Testing a 2-RDM bound against second-order perturbation theory: 6 electrons in 6 orbitals of fluoroacetylene with its C1–C2–F angle at 80°

Fluoroacetylene (C₂HF, SMILES C#CF, with its heavy atoms numbered from the left), with its C1–C2–F angle set to 80°. It lies in the xy plane. Bond lengths in Å: C1–C2 1.19; C1–H 1.05. We keep 6 electrons in 6 localized RHF/6-31G* orbitals, and freeze the other 16. Filled in the mean field: 1 = σ(C1–H), 2 = πz(C1–C2), 3 = sp(C2). Empty: 4 = p(C1), 5 = πz*(C1–C2), 6 = σ*(C1–H).

H = Σ h_pq E_pq + ½ Σ (pq|rs)(E_pq E_rs − δ_qr E_ps), where E_pq = a_p†a_q + b_p†b_q, and a and b annihilate up and down electrons. Our bounds are for this finite model, defined by these rounded integrals, with h_pq = h_qp, (pq|rs) = (qp|rs) = (rs|pq) and all others zero. Repulsion integrals under 4 were replaced by their mean field. All energies are in millihartree.
h11 = −2850, h22 = −2537, h33 = −2282, h44 = −2308, h55 = −2152, h66 = −1819, h13 = 22, h14 = 12, h16 = −276, h25 = −61, h34 = 64, h36 = −19, h46 = −34
(11|11) = 719, (11|22) = 435, (11|33) = 238, (11|44) = 508, (11|55) = 357, (11|66) = 671, (22|22) = 517, (22|33) = 371, (22|44) = 485, (22|55) = 469, (22|66) = 416, (33|33) = 645, (33|44) = 315, (33|55) = 500, (33|66) = 231, (44|44) = 606, (44|55) = 417, (44|66) = 483, (55|55) = 537, (55|66) = 342, (66|66) = 688
(12|12) = 30, (14|14) = 50, (15|15) = 23, (16|16) = 158, (23|23) = 16, (24|24) = 22, (25|25) = 115, (26|26) = 19, (34|34) = 14, (35|35) = 64, (45|45) = 11, (46|46) = 33, (56|56) = 14
(11|14) = −7, (11|16) = 22, (11|25) = 119, (11|34) = −30, (11|36) = −7, (22|16) = 96, (22|25) = 44, (22|34) = −22, (22|36) = 6, (22|46) = −7, (33|16) = 41, (33|25) = −112, (33|34) = 38, (33|36) = 17, (44|14) = 12, (44|16) = 119, (44|25) = 88, (44|34) = −43, (55|16) = 75, (55|25) = −55, (55|34) = 4, (55|36) = 11, (55|46) = −4, (66|13) = 4, (66|14) = −8, (66|16) = −21, (66|25) = 111, (66|34) = −29, (66|36) = −7, (66|46) = −5
(12|15) = 25, (12|24) = 5, (12|26) = 21, (12|35) = −4, (12|56) = 18, (13|16) = −4, (14|34) = −7, (14|46) = 35, (15|24) = 5, (15|26) = 18, (15|35) = −9, (15|56) = 16, (16|25) = 33, (16|34) = −11, (16|36) = 5, (16|46) = −5, (23|35) = −28, (23|45) = −5, (24|35) = −6, (24|45) = 14, (25|34) = −23, (25|36) = −6, (26|35) = −4, (26|56) = 16, (34|46) = −4, (35|56) = −4

To see why a bound on the energy E of the lowest singlet is loose, we weaken the correlation. Let F = Σ ε_p n_p, where ε is the diagonal of the Fock matrix, and replace H by F + λ(H − F). Does the bound get the energy right to second order in λ, and which conditions make it do so? The variational 2-RDM (two-electron reduced density matrix) lower bound, or bootstrap, is a semidefinite program. Its unknowns are the one- and two-body moments (expectation values), and it minimizes ⟨H⟩ under conditions that the true state meets. The moments that it finds, the minimizer, need not be those of any state. They can be taken real, and averaged over spin rotations and the changes of orbitals' signs that leave H unchanged. We start with the sum rules ⟨N⟩ = 6, ⟨E_pq N⟩ = 6⟨E_pq⟩ and ⟨S²⟩ = 0, and with ⟨O†O⟩ ≥ 0 for every O that removes two electrons (the P condition), adds two (Q) or moves one (G). At each step we try further conditions, shortlist them by their results, and from that list keep the cheapest that gains at least half as much as the best, as λ → 0 when we aim at weak coupling and otherwise at λ = 1. But if we aim at weak coupling and some get the second order right, we keep the cheapest of those.

For orbital 1, say, α1 = a1†a1, β1 = b1†b1, α1′ = 1 − α1, n1 = E11, m1 = 2 − n1, S1 is its spin, and z1, s1 and d1 project on zero, single and double occupation. A configuration lists the number of electrons in each orbital. The upper bound comes from a trial state, here the lowest singlet eigenvector, at −9413.524. Its main configurations, with their weights rounded down, are 222000 95.8%, 202020 1.4%, 022002 0.61%, 211110 0.57%, 220020 0.55%, 221100 0.31%. Numbers are computed in floating point unless they are called proved. Proved bounds are rounded outwards. Unproved energies and gains can be off by 1 in their last digit, as we round them so that they add up. Working uses the printed numbers, an expectation value given without working uses the unrounded moments, and a 0 may be a small number rounded.

The ε_p = h_pp + Σ_i [2(pp|ii) − (pi|pi)], summed over filled i, are −815, −454, −435, 222, 298 and 640. The mean-field determinant has ⟨H⟩ = −9373.
Second-order perturbation theory lowers the energy by λ² times the sum over excitations of a squared matrix element divided by the rise in F. That is 115²/1504 ≈ 8.79 for 22→55, 158²/2910 ≈ 8.58 for 11→66, 64²/1466 ≈ 2.79 for 33→55, 4(18² − 18·33 + 33²)/2207 ≈ 1.48 for 12→56, 4(6² − (−6)·(−23) + 23²)/1409 ≈ 1.21 for 23→45, 50²/2074 ≈ 1.21 for 11→44, 22²/1352 ≈ 0.36 for 22→44, 23²/2226 ≈ 0.24 for 11→55 and 0.84 for the rest, which add up to 25.50.

At λ = 1, ½ and ¼, the lowest singlet's energy less the determinant's, divided by λ², is −40.524, −30.898 and −27.898. The gaps that P, Q and G leave, divided by λ², are 6.810, 3.141 and 2.609. Their limit as λ → 0 comes from another semidefinite program, for the first- and second-order changes in the moments, and is 2.266. It isn't zero, so P, Q and G get even the second-order energy wrong.

Step 1. We aim at weak coupling, and look at λ = ¼, with the lowest eigenvector there as the trial state. We show a few of the moments, rounded, in units of 10⁻⁶. We mostly pick ones that differ a lot from the trial state's, or that a test below depends on.
moment | meaning | trial state | minimizer
z1 | σ(C1–H) empty | 265 | 302
m1m3 | holes in σ(C1–H) times holes in sp(C2) | 14 | 354
m1n4 | holes in σ(C1–H) times electrons in p(C1) | 179 | 457
m1n6 | holes in σ(C1–H) times electrons in σ*(C1–H) | 927 | 1131
m3n6 | holes in sp(C2) times electrons in σ*(C1–H) | 12 | 279
S1·S5 | spin correlation of σ(C1–H) and πz*(C1–C2) | 10 | 24
E51E62 | electrons from σ(C1–H) to πz*(C1–C2) and from πz(C1–C2) to σ*(C1–H) | −1585 | −6782
Against the trial state, the minimizer changes the terms of H that move no electrons by +0.164. Among the others, it saves most on moving two electrons from σ(C1–H) and πz(C1–C2) to πz*(C1–C2) and σ*(C1–H) (−0.055), then a pair from σ(C1–H) to σ*(C1–H) (−0.053), then two electrons from πz(C1–C2) and sp(C2) to p(C1) and πz*(C1–C2) (−0.038).
With K = n4 + n5 + n6 electrons excited, ⟨K(K − 1)⟩/⟨K⟩ would be 1 for double excitations alone. It is 1.00 in the trial state and 1.65 in the minimizer, whose excitations come in larger bunches.

To leading order, a double excitation's probability is the square of its amplitude, the moment that moves two electrons from given filled to given empty spin orbitals. So the sum of those squares, divided by half the number of excited electrons, should be at most 1 to that order. It is 0.999 in the trial state and 1.149 in the minimizer, which gets more amplitude than it pays for in excited electrons.

To find the numbered tests, we scan thousands of simple inequalities at the minimizer, and pick a few that it breaks, favouring short ones with a large estimated gain.

(1) The spin of πz*(C1–C2) can couple to σ(C1–H) only while that holds one electron, and S1·S5 is −¾ in a singlet and ¼ in a triplet. So S1·S5 ≤ ¼ s1.
⟨¼ s1 − S1·S5⟩ = ¼(15) − 24 = −20.25, which is impossible. The trial state gives 6.7.

(2) X = α4 + α6 − α1′ takes integer values, so X(X − 1) ≥ 0.
⟨½X(X − 1)⟩ = ⟨α1′ − α1′α4 − α1′α6 + α4α6⟩ = 310 − 116 − 286 + 59 = −33, which is impossible. The trial state gives 14.5. Mixing in 33/47.5 ≈ 69% of the trial state would repair it, so alone it can close at most that much of the gap.

Erdahl's T1 condition is ⟨O†O + OO†⟩ ≥ 0 for any sum O of products of three annihilators. The three-body terms cancel. T2 is like T1, but for products of a creator followed by two annihilators. T2′ extends T2 by letting each of its two squares add its own single annihilators, on any of the same orbitals, to O. Braces limit O to some orbitals. Three sets in braces give the orbitals for each of O's three factors. Doublet or quartet limits O to that spin. We can ask that a few orbitals have a positive reduced density matrix, with only the electron numbers and spins that the other orbitals can complete. Its higher moments are new unknowns, shared with any other condition on those orbitals.
A condition's cost is its number of Lagrange multipliers: one for an equation or inequality, and r(r + 1)/2 for each spin block with r rows, which makes 2034 for P, Q and G.
Several candidates are chosen in advance, with each factor on all the filled or all the empty orbitals. They include two blocks of T2′ that we already expect, together, to get the second order right. To search for good orbitals for another condition, we estimate the gains of many choices at the λ that we look at, solve with up to three of the most promising, and list the best at that λ. Other candidates may just take the orbitals of a numbered test. In all we solve with 17 conditions, and list 13.
condition | cost | gap/λ² at 1 | at ½ | at ¼ | as λ → 0
(2) alone | 1 | 6.549 | 2.965 | 2.451 | 2.171
density matrix of {1,5} | 15 | 6.662 | 3.054 | 2.512 | 2.157
quartet T1 | 210 | 6.060 | 2.622 | 2.170 | 1.928
density matrices of {1,2,3}, {1,3,4}, {1,4,6} and {2,3,5} | 420 | 3.755 | 2.114 | 1.824 | 1.637
T1 on {1,2,3}{1,2,3}{4,5,6} | 423 | 5.045 | 1.898 | 1.495 | 1.314
T2 on {1,2,3}†{4,5,6}{4,5,6} | 423 | 6.810 | 3.141 | 2.609 | 2.266
T2′ on {1,2,3,5}†{1}{1,3,5,6} | 819 | 5.419 | 2.275 | 1.880 | 1.660
T2′ on {1,2,3}†{4,5,6}{4,5,6} | 825 | 4.570 | 1.034 | 0.533 | 0.295
T2′ on {4,5,6}†{1,2,3}{1,2,3} | 825 | 5.398 | 1.557 | 0.832 | 0.400
quartet T2 on {1,2,3,5,6} | 1275 | 3.549 | 1.200 | 0.927 | 0.794
T1 on {1,5,6}{2,4,6}{1,2,3,4} | 1396 | 3.451 | 1.440 | 1.223 | 1.099
T2′ on {1,2,3}†{4,5,6}{4,5,6} plus T2′ on {4,5,6}†{1,2,3}{1,2,3} | 1650 | 3.982 | 0.741 | 0.288 | 0.000
T2 on {1,2,3}†{1,2,3}{4,5,6} | 1863 | 4.609 | 1.362 | 0.953 | 0.764
The cheapest that gets the second order right, to these digits, is T2′ on {1,2,3}†{4,5,6}{4,5,6} plus T2′ on {4,5,6}†{1,2,3}{1,2,3}. We keep T2′ on {1,2,3}†{4,5,6}{4,5,6} plus T2′ on {4,5,6}†{1,2,3}{1,2,3}.

Step 2. We aim at full strength, and look at λ = 1. The unit is now 10⁻⁴.
moment | meaning | trial state | minimizer
n4 | electrons in p(C1) | 142 | 286
m1n4 | holes in σ(C1–H) times electrons in p(C1) | 47 | 182
m2m3 | holes in πz(C1–C2) times holes in sp(C2) | 64 | 260
S3·S4 | spin correlation of sp(C2) and p(C1) | −60 | −140
E32² | a pair from πz(C1–C2) to sp(C2) | 191 | 213
Against the trial state, the minimizer changes the terms of H that move no electrons by +8.86. Among the others, it saves most on moving an electron from πz(C1–C2) to πz*(C1–C2) (−3.54), then a pair from πz(C1–C2) to πz*(C1–C2) (−1.67), then an electron from σ(C1–H) to σ*(C1–H) (−1.40).
⟨K(K − 1)⟩/⟨K⟩ is 1.69, against 0.98 in the trial state.

(3) An orbital that is empty or doubly occupied acts as a spin ½ (Anderson's pseudospin), which adding a pair flips. W = ¼[(n2 − 1)(n3 − 1) + (E23² + E32²)] is a product of the pseudospins of πz(C1–C2) and sp(C2). It is ¼ or −¾ if neither is singly occupied, and otherwise 0. So W ≤ ¼(1 − s3).
⟨¼(1 − s3) − W⟩ = ⟨¼ m2 + ½ z3 − ¼ m2m3 − ½ E32²⟩ = ¼(509) + ½(67) − ¼(260) − ½(213) = −10.75, which is impossible. The trial state gives 20.4.

(4) X = β4 + β6 − α1′ takes integer values, so X(X − 1) ≥ 0.
⟨½X(X − 1)⟩ = ⟨α1′ − α1′β4 − α1′β6 + β4β6⟩ = 99 − 48 − 82 + 23 = −8, which is impossible. The trial state gives 6.8.

We solve with 8 conditions, and list 7.
condition | cost | gap/λ² at 1 | at ½ | at ¼ | as λ → 0
density matrix of {2,3} | 15 | 3.876 | 0.729 | 0.282 | 0.000
density matrix of {1,4,6} | 105 | 3.318 | 0.594 | 0.236 | 0.000
quartet T1 | 210 | 3.849 | 0.731 | 0.285 | 0.000
density matrix of {2,3,4,5} | 860 | 2.084 | 0.499 | 0.197 | 0.000
T2 on {4,5,6}†{1,2,3}{4,5,6} | 1863 | 3.484 | 0.642 | 0.254 | 0.000
T2 on {1,2,3}†{1,2,3}{4,5,6} | 1863 | 3.445 | 0.648 | 0.252 | 0.000
doublet T2 on {2,3,4,5} | 2080 | 3.172 | 0.680 | 0.264 | 0.000
We keep the density matrix of {2,3,4,5}.

Step 3. We aim at full strength, and look at λ = 1. The unit is now 10⁻⁵.
moment | meaning | trial state | minimizer
d6 | σ*(C1–H) doubly occupied | 643 | 755
m1m3 | holes in σ(C1–H) times holes in sp(C2) | 87 | 1395
m1n6 | holes in σ(C1–H) times electrons in σ*(C1–H) | 2722 | 3239
m3n6 | holes in sp(C2) times electrons in σ*(C1–H) | 91 | 1184
E61 | an electron from σ(C1–H) to σ*(C1–H) | −271 | −286
Against the trial state, the minimizer changes the terms of H that move no electrons by +4.59. Among the others, it saves most on moving an electron from σ(C1–H) to σ*(C1–H) (−1.07), then an electron from πz(C1–C2) to πz*(C1–C2) (−1.05), then two electrons from σ(C1–H) and πz(C1–C2) to πz*(C1–C2) and σ*(C1–H) (−0.71).
⟨K(K − 1)⟩/⟨K⟩ is 1.51, against 0.98 in the trial state.

(5) This tests the amplitude for moving a pair from σ(C1–H) to p(C1) with the T1 operators u = a1b1a6, v = a1a6b6 and w = a4b4a6, writing (u,v) for ⟨u†v + vu†⟩.
(u,u) = ⟨α1β1α6 + α1′β1′α6′⟩ = ⟨α6 + α1′β1′ − α1′α6 − β1′α6⟩ = 841 + 815 − 826 − 794 = 36
(v,v) = ⟨α1α6β6 + α1′α6′β6′⟩ = ⟨α1′ − α1′α6 − α1′β6 + α6β6⟩ = 955 − 826 − 794 + 755 = 90
(w,w) = ⟨α4β4α6 + α4′β4′α6′⟩ = ⟨1 − α4 − β4 − α6 + α4β4 + α4α6 + β4α6⟩ = 100000 − 984 − 984 − 841 + 360 + 237 + 291 = 98079
(u,v) = ⟨b6†b1α1′ − b6†b1α6⟩ = 0 − 62 = −62
(u,w) = ⟨a4†b4†b1a1⟩ = −3640
(v,w) = ⟨−a4†b4†b6a1⟩ = 33
For O = 20u + 6v + w, (O,O) = 400(36) + 36(90) + 98079 + 240(−62) + 40(−3640) + 12(33) = −44365, which is impossible. The trial state gives 29095. So alone it can close at most 44365/73460 ≈ 60% of the gap.

(6) This tests the amplitude for moving two electrons from σ(C1–H) and πz*(C1–C2) to πz(C1–C2) and σ*(C1–H) with the T2 operators u = b6†a1a6, v = b2†a2a6 and w = b5†a2a6.
(u,u) = ⟨α1α6β6′ + α1′α6′β6⟩ = ⟨α6 − α1′α6 + α1′β6 − α6β6⟩ = 841 − 826 + 794 − 755 = 54
(v,v) = ⟨α2β2′α6 + α2′β2α6′⟩ = ⟨α2′ − α2′β2′ − α2′α6 + β2′α6⟩ = 2208 − 1679 − 265 + 301 = 565
(w,w) = ⟨α2β5′α6 + α2′β5α6′⟩ = ⟨α6 + α2′β5 − α2′α6 − β5α6⟩ = 841 + 1634 − 265 − 370 = 1840
(u,v) = ⟨−a2†b6†b2a1⟩ = 210
(u,w) = ⟨−a2†b6†b5a1⟩ = 427
(v,w) = ⟨b5†b2α2′ − b5†b2α6⟩ = 376 − (−44) = 420
For O = 6u − v − w, (O,O) = 36(54) + 565 + 1840 − 12(210) − 12(427) + 2(420) = −2455, which is impossible. The trial state gives 1144.

We solve with 9 conditions, and list 7.
condition | cost | gap/λ² at 1 | at ½ | at ¼ | as λ → 0
(5) alone | 1 | 1.966 | 0.499 | 0.197 | 0.000
(6) with any coefficients | 6 | 2.032 | 0.479 | 0.190 | 0.000
T1 on {1,2,3}{4,5,6}{4,5,6} | 423 | 1.956 | 0.452 | 0.178 | 0.000
density matrix of {1,3,4,6} | 860 | 1.048 | 0.224 | 0.080 | 0.000
T2 on {1,2,3}†{1,2,3}{4,5,6} | 1863 | 1.952 | 0.456 | 0.179 | 0.000
all of T1 | 2695 | 0.771 | 0.191 | 0.082 | 0.000
T2 on {1,2,3,4,6}†{4,6}{1,2,3,4,6} | 3870 | 1.563 | 0.349 | 0.137 | 0.000
We keep the density matrix of {1,3,4,6}.

Step 4. We aim at full strength, and look at λ = 1.
moment | meaning | trial state | minimizer
m1m2 | holes in σ(C1–H) times holes in πz(C1–C2) | 238 | 1148
m2n6 | holes in πz(C1–C2) times electrons in σ*(C1–H) | 258 | 1131
n5n6 | electrons in πz*(C1–C2) times electrons in σ*(C1–H) | 246 | 1162
E52 | an electron from πz(C1–C2) to πz*(C1–C2) | −4726 | −4920
E21E65 | electrons from σ(C1–H) to πz(C1–C2) and from πz*(C1–C2) to σ*(C1–H) | −1657 | −1978
Against the trial state, the minimizer changes the terms of H that move no electrons by +2.91. Among the others, it saves most on moving an electron from πz(C1–C2) to πz*(C1–C2) (−1.05), then two electrons from σ(C1–H) and πz(C1–C2) to πz*(C1–C2) and σ*(C1–H) (−0.71), then an electron from σ(C1–H) to σ*(C1–H) (−0.54).
⟨K(K − 1)⟩/⟨K⟩ is 1.25, against 0.98 in the trial state.

(7) This tests the amplitude for moving two electrons from σ(C1–H) and πz*(C1–C2) to πz(C1–C2) and σ*(C1–H) with the T2 operators u = b1†a1a6, v = b2†a1a5 and w = b2†a2a6.
(u,u) = ⟨α1β1′α6 + α1′β1α6′⟩ = ⟨α1′ − α1′β1′ − α1′α6 + β1′α6⟩ = 903 − 793 − 752 + 696 = 54
(v,v) = ⟨α1β2′α5 + α1′β2α5′⟩ = ⟨α1′ − α1′β2′ − α1′α5 + β2′α5⟩ = 903 − 311 − 290 + 1602 = 1904
(w,w) = ⟨α2β2′α6 + α2′β2α6′⟩ = ⟨α2′ − α2′β2′ − α2′α6 + β2′α6⟩ = 2114 − 1656 − 259 + 307 = 506
(u,v) = ⟨−a6†b2†b1a5⟩ = 422
(u,w) = ⟨−a1†b2†b1a2⟩ = −49
(v,w) = ⟨a2†a6†a5a1⟩ = −567
For O = 8u − 2v − w, (O,O) = 64(54) + 4(1904) + 506 − 32(422) − 16(−49) + 4(−567) = −3410, which is impossible. The trial state gives 2608.

(8) This tests the amplitude for moving two electrons from σ(C1–H) and πz*(C1–C2) to πz(C1–C2) and σ*(C1–H) with the T1 operators u = a1b2a6, v = a1b5a6 and w = a1b1a5.
(u,u) = ⟨α1β2α6 + α1′β2′α6′⟩ = ⟨α6 + α1′β2′ − α1′α6 − β2′α6⟩ = 791 + 311 − 752 − 307 = 43
(v,v) = ⟨α1β5α6 + α1′β5′α6′⟩ = ⟨α1′ − α1′β5 − α1′α6 + β5α6⟩ = 903 − 323 − 752 + 321 = 149
(w,w) = ⟨α1β1α5 + α1′β1′α5′⟩ = ⟨α5 + α1′β1′ − α1′α5 − β1′α5⟩ = 2603 + 793 − 290 − 323 = 2783
(u,v) = ⟨−b5†b2α1′ + b5†b2α6⟩ = −161 + 110 = −51
(u,w) = ⟨a6†b2†b1a5⟩ = −422
(v,w) = ⟨a6†b5†b1a5⟩ = 84
For O = 8u + 2v + w, (O,O) = 64(43) + 4(149) + 2783 + 32(−51) + 16(−422) + 4(84) = −1917, which is impossible. The trial state gives 3312.

Three-positivity is ⟨O†O⟩ ≥ 0 for every O with terms of degree one and three, with the three-body moments as new unknowns.
We solve with 8 conditions, and list 6.
condition | cost | gap/λ² at 1 | at ½ | at ¼ | as λ → 0
(7) with any coefficients | 6 | 0.997 | 0.207 | 0.076 | 0.000
T1 on {1}{1,6}{2,5} | 24 | 0.961 | 0.201 | 0.073 | 0.000
density matrices of {1,2,5}, {1,2,6}, {2,3,6} and {2,5,6} | 420 | 0.937 | 0.186 | 0.066 | 0.000
T2 on {4,5,6}†{1,2,3}{4,5,6} | 1863 | 0.876 | 0.158 | 0.054 | 0.000
three-positivity on {1,2,5,6} | 5732 | 0.682 | 0.110 | 0.036 | 0.000
doublet T2 on {1,2,3,5,6}†{1,2,3,5}{1,2,3,5,6} | 7260 | 0.668 | 0.118 | 0.041 | 0.000
We keep three-positivity on {1,2,5,6}.

At λ = 1 the gap is now 0.682, and the error in the second-order energy has gone from 2.266 to 0.000. Leaving out each addition in turn would lose 0.197, 1.413, 0.724 and 0.366 at λ = 1. For comparison, P, Q and G would leave 1.440 with all of T1 at a cost of 2695, or 0.070 with all of T2′ at a cost of 30201.

For the conditions that we kept, the Lagrange multipliers write H as a constant plus terms with nonnegative expectation values (a sum-of-squares certificate, too long to print). Rounding them and the trial state, checking in exact arithmetic and rounding the result outwards proves −9414.206 ≤ E ≤ −9413.523.
Evaluating the certificate in the trial state shows where the remaining gap is, rounded so as to add up: 0.024 in P, 0.033 in Q, 0.166 in G, 0.104 in T2′ on {1,2,3}†{4,5,6}{4,5,6} plus T2′ on {4,5,6}†{1,2,3}{1,2,3}, 0.211 in the density matrix of {2,3,4,5}, 0.044 in the density matrix of {1,3,4,6} and 0.100 in three-positivity on {1,2,5,6}.